Boundary terms in a cluster bound for the pair-hopping model on the two-leg ladder with flux π at n = 1

Spin-½ electrons move on an infinite one-dimensional lattice with sites A and B in each cell. Each cell's bonds, with the far end's cell offset in brackets, are of two types:
  α: A–A(1), with t = 1, W = 1; B–B(1), with t = −1, W = 1
  β (rungs): A–B, with t = 0.7, W = 0.49
Each site has three bonds.

  H = Σ_bonds [−t T_ij − W P_ij] + Σ_sites (U/2) q_i²,

with T_ij = Σ_σ (c†_iσ c_jσ + h.c.), q_i = n_i − 1 and P_ij = c†_i↑ c†_i↓ c_j↓ c_j↑ + h.c. Here U = 2. There is n = 1 electron per site, and e is the ground-state energy per site.

Take the cluster A0 B0 A1 B1 A2 B2, with sites numbered 1 to 6 in that order. Sites are named by position, so B1 is site B of cell 1. Which equalities between the means of equivalent operators raise its lower bound on e most, starting from equal weights?

Bounds are rounded outwards (lower ones down, upper ones up). Gaps and percentages come from the printed numbers.

Averaging a ground state over the lattice's symmetries keeps its energy and gives equivalent terms equal means. All sites are equivalent. Symmetries may change signs of c, so within a type a hopping on a bond of opposite t counts with a minus sign. So if a cluster operator h has the same total coefficient, for each type of term, as one cell of H, then 2e = ⟨h⟩, which is at least the lowest level λ of h over all sectors of particle number and Sᶻ. Particle–hole symmetry makes a chemical potential unnecessary. A cluster's means refer to the lowest state of h, or to a mixture if there are several. The cluster has the bonds α 13 24 35 46, β 12 34 56. Equal weights give
  h = −0.5(T_13 + T_35) + 0.5(T_24 + T_46) − (7/30)(T_12 + T_34 + T_56) + (1/3)(q_1² + q_2² + q_3² + q_4² + q_5² + q_6²) − 0.5(P_13 + P_24 + P_35 + P_46) − (49/300)(P_12 + P_34 + P_56),
and e ≥ −1.5134. The largest sector has 400 states. Some of the means that should agree are (uncertified)
  q_1² 0.436, q_2² 0.436, q_3² 0.496, q_4² 0.496;
  T_12 1.230, T_34 0.553;
  P_12 0.166, P_34 0.052.

Upper bounds come from trial states. Uncorrelated sites, filled at random so as to minimize just the on-site terms, have energy 0. A Hartree–Fock state with no appreciable local spins and about equal densities on all sites gives e ≤ −1.1947. Matrix-product states of bond dimension 16, 40 and 100 give e ≤ −1.1739, −1.2129 and −1.2179. A gap is the distance from a lower bound to −1.2179, relative to the energy 1.2179 gained over the uncorrelated sites.

If operators F and G are equivalent in the lattice, a multiple of F − G may be added to h, and the best one forces ⟨F⟩ = ⟨G⟩. The sign changes can also make a mean vanish. Such operators are left out here, although forcing them to zero may gain more than any of these relations. Below, operators are averaged over the permutations generated by (1 5)(2 6). We write Y_ij = Σ_σ (c†_iσ c_jσ + h.c.)(n_i,−σ − n_j,−σ)² and R_kij = c†_k↑ c†_k↓ (c_i↓ c_j↑ + c_j↓ c_i↑) + h.c. For the five types of operator whose means disagree most, among simple ones on up to three orbitals, imposing just the most violated relation gives
  T_12 − T_34, with mean 0.677: e ≥ −1.4102;
  Y_12 − Y_34, with mean 0.601: e ≥ −1.3947;
  q_3² T_12 − q_1² T_34, with mean 0.378: e ≥ −1.4318;
  q_3 T_14 − q_1 T_23, with mean 0.209: e ≥ −1.4857;
  R_123 − R_314, with mean 0.185: e ≥ −1.4866.
Each step below makes such trials and keeps the best, reoptimizing all coefficients. An arrow is a translation, and ~ another symmetry.
step | F | G | their sites | ⟨F⟩, ⟨G⟩ before | both after | lower bound | its rise as a share of the starting gap
1 | Y_12 | Y_34 | A0 B0 → A1 B1 | 0.914, 0.313 | 0.458 | −1.3947 | 40%
2 | q_3² q_4² | q_1² q_2² | A1 B1 → A0 B0 | 0.263, 0.120 | 0.220 | −1.3562 | 13%
3 | q_3 T_14 | q_1 T_23 | A1 A0 B1 ~ A0 B0 A1 | −0.199, −0.306 | −0.222 | −1.3529 | 1.1%
4 | P_12 | P_34 | A0 B0 → A1 B1 | 0.128, 0.079 | 0.081 | −1.3483 | 1.6%
5 | q_3² T_12 | q_1² T_34 | A1 A0 B0 ~ A0 A1 B1 | 0.382, 0.309 | 0.323 | −1.3453 | 1.0%
6 | q_4² | q_2² | B1 → B0 | 0.450, 0.410 | 0.441 | −1.3425 | 0.9%
7 | −R_214 | −R_423 | B0 A0 B1 ~ B1 B0 A1 | 0.255, 0.197 | 0.212 | −1.3396 | 1.0%
8 | q_1² T_24 | q_3² T_24 | A0 B0 B1 ~ A1 B0 B1 | −0.525, −0.583 | −0.574 | −1.3377 | 0.6%
9 | T_12 | T_34 | A0 B0 → A1 B1 | 0.796, 0.743 | 0.762 | −1.3338 | 1.3%

At step 2 the largest mismatch, 0.205 between −q_2² T_13 and q_3² T_24, would have gained 0.0163, against 0.0385 for the one kept. Steps 1, 2, 3, 5, 7 and 8 bring in operators that h did not contain. Rounded to three decimals, the final certificate adds to h
  0.037(Y_12 − Y_34) + 0.066(q_3² q_4² − q_1² q_2²) + 0.13(q_3 T_14 − q_1 T_23) + 0.359(P_12 − P_34) + 0.202(q_3² T_12 − q_1² T_34) + 0.562(q_4² − q_2²) + 0.133(−R_214 + R_423) + 0.304(q_1² T_24 − q_3² T_24) + 0.261(T_12 − T_34).
With 0, 1, 2, … electrons the lowest levels are about 2.00, 0.19, −1.49, −2.08, −2.666, −2.668, −2.668, −2.668, −2.666, −2.08, −1.49, 0.19, 2.00. The proved minimum gives e ≥ −2.6680/2 = −1.3340. A separate certificate, not shown, has less rounded coefficients, and its own minimum over all particle numbers gives −1.3338.

Optimizing the weights of H's terms imposes 7 relations and gives −1.3337. Whole families, with S_i the spin at i, X_ij = Σ_σ (c†_iσ c_jσ + h.c.)(n_i,−σ − ½) and S_ij = ½ c†_i σ c_j + h.c. (σ being the Pauli matrices), add to that:
family | more relations | lower bound | share of that gap closed
+ R_kij | 8 | −1.3316 | 1.8%
+ S_k·S_ij | 8 | −1.3318 | 1.6%
+ q_k T_ij | 8 | −1.3320 | 1.5%
+ q_k² S_i·S_j | 19 | −1.3329 | 0.7%
+ X_ij | 4 | −1.3336 | 0.1%
+ q_k² T_ij | 11 | −1.3336 | 0.1%
+ the families on up to two orbitals together | 20 | −1.3333 | 0.3%
+ the families on up to three orbitals together | 74 | −1.3290 | 4.1%
The single families' largest mismatches at the optimized weights are R_123 0.247 against R_314 0.212; −S_2·S_14 −0.176 against S_3·S_14 −0.206; q_3 T_14 −0.223 against −q_2 T_14 −0.260; q_1² S_3·S_4 −0.032 against q_3² S_1·S_2 −0.076; X_32 0.004 against X_14 −0.007; q_1² T_34 0.348 against q_4² T_12 0.340.
The families S_i·S_j, Y_ij, q_i² q_j², q_i q_j and P_ij, with 16 relations in all, gain next to nothing alone and have no row. The last row took 1 s from a warm start, and the nine chosen relations reach 97% of its gain over their starting point.

The gap 0.1111 of the best bound splits among the terms of H by the difference of their uncertified means (each T as on the first bond of its type):
term | coefficient per site | mean in the bound | in the best trial state | part of the gap
q_i² | 1 | 0.4508 | 0.4521 | 0.001
T_ij on α bonds | −1 | 1.2894 | 1.1233 | 0.166
P_ij on α bonds | −1 | 0.2032 | 0.1617 | 0.042
T_ij on β bonds | −0.35 | 0.7611 | 1.0151 | −0.089
P_ij on β bonds | −0.245 | 0.0847 | 0.1214 | −0.009

Result: −1.3290 ≤ e ≤ −1.2179, a gap of 9.1%. The lower bound comes from adding the families on up to three orbitals together, by a separate certificate that is not shown. The best mean-field energy found, −1.1947, is too high by 0.0232 to 0.1343.